A Schur complement for the three-state quantum Potts model on a tetrahedron

The bonds ⟨ij⟩ are 1–2, 1–3, 1–4, 2–3, 2–4, 3–4. Each site has one of three colours. A bond with equal colours has energy J, and each change of one site's colour has amplitude −h. Enclose the lowest eigenvalue E₀ for
  (a) J = 3; h = 1
  (b) J = 2; h = 3

Bounds, including intermediate ones, are rounded outwards (lower ones down, upper ones up). Percentages come from the rounded numbers as printed.

(a) No off-diagonal element is positive, so by Perron–Frobenius some ground state is nonnegative and has every symmetry. Up to the site permutations (1 2 3 4) and (1 2), and renaming the colours, the amplitudes (with their weights) are ψ₁ on AAAA (3), ψ₂ on AAAB (24), ψ₃ on AABB (18), ψ₄ on AABC (36). The weight w counts the configurations that share an amplitude. H is symmetric for the squared norm Σ wψ², and ⟨H⟩ = Σ wψ(Hψ)/Σ wψ². On the amplitudes, H acts as
  (Hψ)₁ = 18ψ₁ − 8ψ₂
  (Hψ)₂ = −ψ₁ + 8ψ₂ − 3ψ₃ − 3ψ₄
  (Hψ)₃ = −4ψ₂ + 6ψ₃ − 4ψ₄
  (Hψ)₄ = −2ψ₂ − 2ψ₃ − ψ₄

Single out ψ₄, which has the lowest diagonal entry. Call its index a, and write Hₐₖ for the coefficient of ψₖ in (Hψ)ₐ. The block Q of the other amplitudes has no positive off-diagonal element. So for any positive vector u, it exceeds the diagonal matrix of the ratios dₖ = (Qu)ₖ/uₖ by a sum of squares. Eliminating those amplitudes then proves H ≥ E, if E is below every dₖ and Σₖ HₐₖHₖₐ/(dₖ − E) ≤ Hₐₐ − E. With u = (1, …, 1) the ratios are 10, 4, 2, and E = −3.33 passes:
  6/(4 + 3.33) + 8/(2 + 3.33) ≤ 2.3195 ≤ −1 + 3.33 = 2.33.

With u = (2, 5, 7) the ratios are −2, 17/5, 22/7, and E = −3.18 passes:
  6/(17/5 + 3.18) + 8/(22/7 + 3.18) ≤ 2.1772 ≤ −1 + 3.18 = 2.18.

For an upper bound, ψ = (2, 5, 7, 11) has Hψ = (−4, −16, −22, −35) and ⟨H⟩ = (−24 − 1920 − 2772 − 13860)/(12 + 600 + 882 + 4356) = −1032/325 ≤ −3.1753. Second-order perturbation theory, Hₐₐ − Σₖ HₐₖHₖₐ/(Hₖₖ − Hₐₐ), gives −1 − 2/3 − 8/7 ≈ −2.810, provably too high.

Hence −3.18 ≤ E₀ ≤ −3.1753, a gap of 0.076% of the trial energy's depth below the best unsymmetrized configuration (at 3). Numerically (uncertified) E₀ ≈ −3.17554, so the lower bound has 95% of the slack.

(b) Now
  (Hψ)₁ = 12ψ₁ − 24ψ₂
  (Hψ)₂ = −3ψ₁ + 3ψ₂ − 9ψ₃ − 9ψ₄
  (Hψ)₃ = −12ψ₂ + 4ψ₃ − 12ψ₄
  (Hψ)₄ = −6ψ₂ − 6ψ₃ − 10ψ₄

Single out ψ₄. With u = (1, …, 1) the ratios are −12, −9, −8, and E = −20.48 passes:
  54/(−9 + 20.48) + 72/(−8 + 20.48) ≤ 10.4731 ≤ −10 + 20.48 = 10.48.

With u = (7, 9, 10) the ratios are −132/7, −28/3, −34/5, and E = −20.28 passes:
  54/(−28/3 + 20.28) + 72/(−34/5 + 20.28) ≤ 10.2743 ≤ −10 + 20.28 = 10.28.

For an upper bound, ψ = (5, 7, 8, 9) has Hψ = (−108, −147, −160, −180) and ⟨H⟩ = (−1620 − 24696 − 23040 − 58320)/(75 + 1176 + 1152 + 2916) = −3988/197 ≤ −20.2436. Second-order perturbation theory gives −10 − 54/13 − 36/7 ≈ −19.297, provably too high.

Hence −20.28 ≤ E₀ ≤ −20.2436, a gap of 0.16% of the trial energy's depth below the best unsymmetrized configuration (at 2). Numerically E₀ ≈ −20.2521, so the lower bound has 77% of the slack.